Where the heavier nuclei go in HeH₄⁵⁺ as a piece of the diamond lattice

Sites 1–5 are fixed at (0,0,1), (1,1,0), (1,3,2), (2,2,1) and (3,1,2), in units of 2.2/√3. Arrangement I has He on 1; II has He on 2; III has He on 3; IV has He on 4. The other sites hold protons. An electron in ℝ³ has H = −½Δ − Σ Zᵢ/rᵢ in atomic units, Zᵢ being the 5 charges and rᵢ its distances to them. How do I, II, III and IV rank by the ground energy E, and by E + U with the nuclear repulsion U?

Bounds are rounded outwards (lower ones down, upper ones up). Differences and the percentage come from the printed bounds.

First, each one's point group, its repulsion, and the upper bound from an atomic orbital exp(−Zᵢrᵢ) on the best site:
I (Cs): U = 5/2.2 + 5/√(38.72/3) + 4/√(53.24/3) is in [4.61399, 4.61400]. Site 1 feels the potential 1/2.2 + 1/3.59 + 2/4.21 ≈ 1.21, and gives E ≤ −3.20.
II (Cs): U = 6/2.2 + 6/√(38.72/3) + 2/√(53.24/3) is in [4.87213, 4.87214]. Site 2 feels the potential 2/2.2 + 2/3.59 ≈ 1.47, and gives E ≤ −3.46.
III (C₁): U = 5/2.2 + 6/√(38.72/3) + 3/√(53.24/3) is in [4.65496, 4.65497]. Site 3 feels the potential 1/2.2 + 2/3.59 + 1/4.21 ≈ 1.25, and gives E ≤ −3.24.
IV (Cs): U = 7/2.2 + 5/√(38.72/3) + 2/√(53.24/3) is in [5.04833, 5.04834]. Site 4 feels the potential 3/2.2 + 1/3.59 ≈ 1.64, and gives E ≤ −3.64.

By Lieb's monotonicity theorem, E can't fall if none of the 10 distances shrinks. No matching of equal nuclei does that for any two of I, II, III and IV.

Write E = −k²/2. Relative to −½Δ + k²/2, each k/rᵢ has the eigenvalue 1/n on the nth shell of Sturmians (hydrogen orbitals with exponent k) about its site. Raising these to 1/(N+1) past shell N can only strengthen the attraction, and dropping them only weaken it, so finite matrices enclose E (Birman–Schwinger). The table has these enclosures, and how many of the 6 pairs they order.
N | I | II | III | IV | by E | by E+U | time
2 | [−5.56, −2.10] | [−5.56, −2.19] | [−5.56, −2.11] | [−5.56, −2.26] | 0 | 0 | 50 ms
4 | [−3.98, −2.55] | [−4.04, −2.86] | [−3.98, −2.61] | [−4.09, −3.07] | 0 | 0 | 80 ms
6 | [−3.51, −2.89] | [−3.68, −3.23] | [−3.53, −2.97] | [−3.80, −3.44] | 0 | 0 | 0.2 s
9 | [−3.33, −3.10] | [−3.55, −3.39] | [−3.37, −3.16] | [−3.71, −3.58] | 5 | 0 | 2.0 s

N = 9 leaves open I/III in E, and I/II, I/III, I/IV, II/III, II/IV, III/IV in E + U. The ground state is invariant under its point group, and the same shells give a floor ρ under the second invariant level. So an invariant Gaussian trial function with variance σ² has Temple's E ≥ ⟨H⟩ − σ²/(ρ − ⟨H⟩).
I: 359 functions (7.0 s) give E ≤ ⟨H⟩ ≤ −3.232132 and σ² ≤ 0.000102; with ρ = −2.54, E(I) ≥ −3.232132 − 0.000102/0.692132 ≥ −3.23228.
II: 359 functions (7.0 s) give E ≤ ⟨H⟩ ≤ −3.488022 and σ² ≤ 0.000129; with ρ = −2.54, E(II) ≥ −3.488022 − 0.000129/0.948022 ≥ −3.48816.
III: 565 functions (9.3 s) give E ≤ ⟨H⟩ ≤ −3.277460 and σ² ≤ 0.000102; with ρ = −2.56, E(III) ≥ −3.277460 − 0.000102/0.71746 ≥ −3.27761.
IV: 359 functions (6.7 s) give E ≤ ⟨H⟩ ≤ −3.654003 and σ² ≤ 0.000152; with ρ = −2.41, E(IV) ≥ −3.654003 − 0.000152/1.244003 ≥ −3.65413.

With the best bounds above, the differences in E are II − IV in [0.16584, 0.16611], III − II in [0.21041, 0.21070] and I − III in [0.04518, 0.04548]. So IV < II < III < I. The widest enclosure is 0.036% of the least difference between IV and I, 0.421723. The differences in E + U are I − III in [0.00420, 0.00452], II − I in [0.00210, 0.00241] and IV − II in [0.01008, 0.01037]. So III < I < II < IV. III beats I although its nuclei repel more.